Ground-state energy of a 2:1:1 mixture of parallel dipoles with Z = 1, 2 and 6 in 2 dimensions

Classical parallel dipoles of the species P, Q and R, with moments Z = 1, 2 and 6, fill a plane in the proportions 2:1:1. The pair energy is Z_i Z_j/r³. The dipoles are normal to the plane, and there is one per unit area on average. Bound E₀, the infimum of the energy per formula unit P₂QR over all periodic arrangements, with any cell.

Bounds are rounded outwards (lower ones down, upper ones up). Gaps and other differences come from the printed bounds.

Write 1/r³ = (2/√π) ∫ √τ exp(−τr²) dτ. Each Gaussian is nonnegative and so is its transform, so it contributes at least the larger of 0 and ½[25π/τ − 42], from the mean density and ΣZ² = 42. They cross at τ = (25/42)π. Integrating gives Onsager's smearing bound, E₀ ≥ (4π/3) × 42 × (25/42)^(3/2) ≥ 80.7.

A crystal with the energy ε per particle at density 1 has ερ^(3/2) at density ρ. Coexisting crystals at equal pressure then have the mean energy ⟨ε^(2/5)⟩^(5/2), so the table gives ε^(2/5). It has the pure crystals and the best compounds tried (overall or for this composition), whose free parameters are tuned within a range.
formula | structure type | if unmixed | change | value, at most
P | triangular | – | – | 1.816362
Q | triangular | – | – | 3.162470
R | triangular | – | – | 7.615937
PR | checkerboard | 4.716150 | −0.049 | 4.667348
PR | alternating rows (b/a = 1.3) | 4.716150 | −0.029 | 4.687239
PR₂ | double rows (b/a = 3.74) | 5.682745 | −0.033 | 5.649521
PR₂ | snub square | 5.682745 | −0.031 | 5.651280
P₂R | double rows (b/a = 2.54) | 3.749554 | −0.055 | 3.694298
P₂R | centred honeycomb | 3.749554 | −0.046 | 3.703665
P₄R | squares in squares | 2.976277 | −0.046 | 2.930736
The lowest combination with the right composition is Q + P₂R, with E ≤ 95.741. Here P₂R is c2mm with a = 1.565 and b/a = 2.542, P at (0, 0.29), R at (0, 0).

More generally, replace each pair energy by a smooth h_ij(r) that is no larger. If the matrix of Fourier transforms ĥ_ij(k) is positive semidefinite, the sum of h over all pairs and self-pairs is a sum of squares over k, so keeping k = 0 alone gives E₀ ≥ [Σ n_i n_j ĥ_ij(0)/4 − Σ n_i h_ii(0)]/2, where n = 2, 1, 1. A semidefinite program takes h_ij as a Gaussian-smoothed pair energy plus a polynomial in r² times a Gaussian, and interval arithmetic verifies it. Its dual is the relaxed optimum, a set of neighbour shells (uncertified, and counted only above 0.02 neighbours) that no crystal need have. The table has the nearest shell of the pairs with R. Gaps are relative to the size of the upper bound.
method | R around P | R around Q | R around R | lower bound | gap | seconds (per Gaussian width)
Gaussians | – | – | – | 80.7 | 16% | –
degree 3 | 3.48 at 1.19 | 2.42 at 1.34 | – | 94.64 | 1.1% | 1.3
degree 7 | 2.55 at 1.14 | 2.93 at 1.28 | 0.37 at 1.63 | 95.338 | 0.42% | 1.8
degree 15 | 2.58 at 1.14 | 2.82 at 1.27 | 0.077 at 1.59 | 95.371 | 0.39% | 4.0
degree 25 | 2.52 at 1.14 | 2.91 at 1.27 | 0.069 at 1.58 | 95.376 | 0.38% | 11
So 95.376 ≤ E₀ ≤ 95.741. For comparison, Q has 6 Q around Q at 1.01; P₂R has 2 P around P at 0.84, 3 R around P at 1.14–1.15 and 2 R around R at 1.56.

Do the species mix? For one species with Z = 1 at density 1, the same method proves an energy ε of at least 4.4463725 per particle. By scaling, a fully separated state, whatever its crystals, has E ≥ 4[Σ n (Z²ε)^(2/5)/4]^(5/2) ≥ 98.549, and the pure crystals above give E ≤ 98.550. The combination above is lower, so mixing saves between 2.808 and 3.174 per formula unit.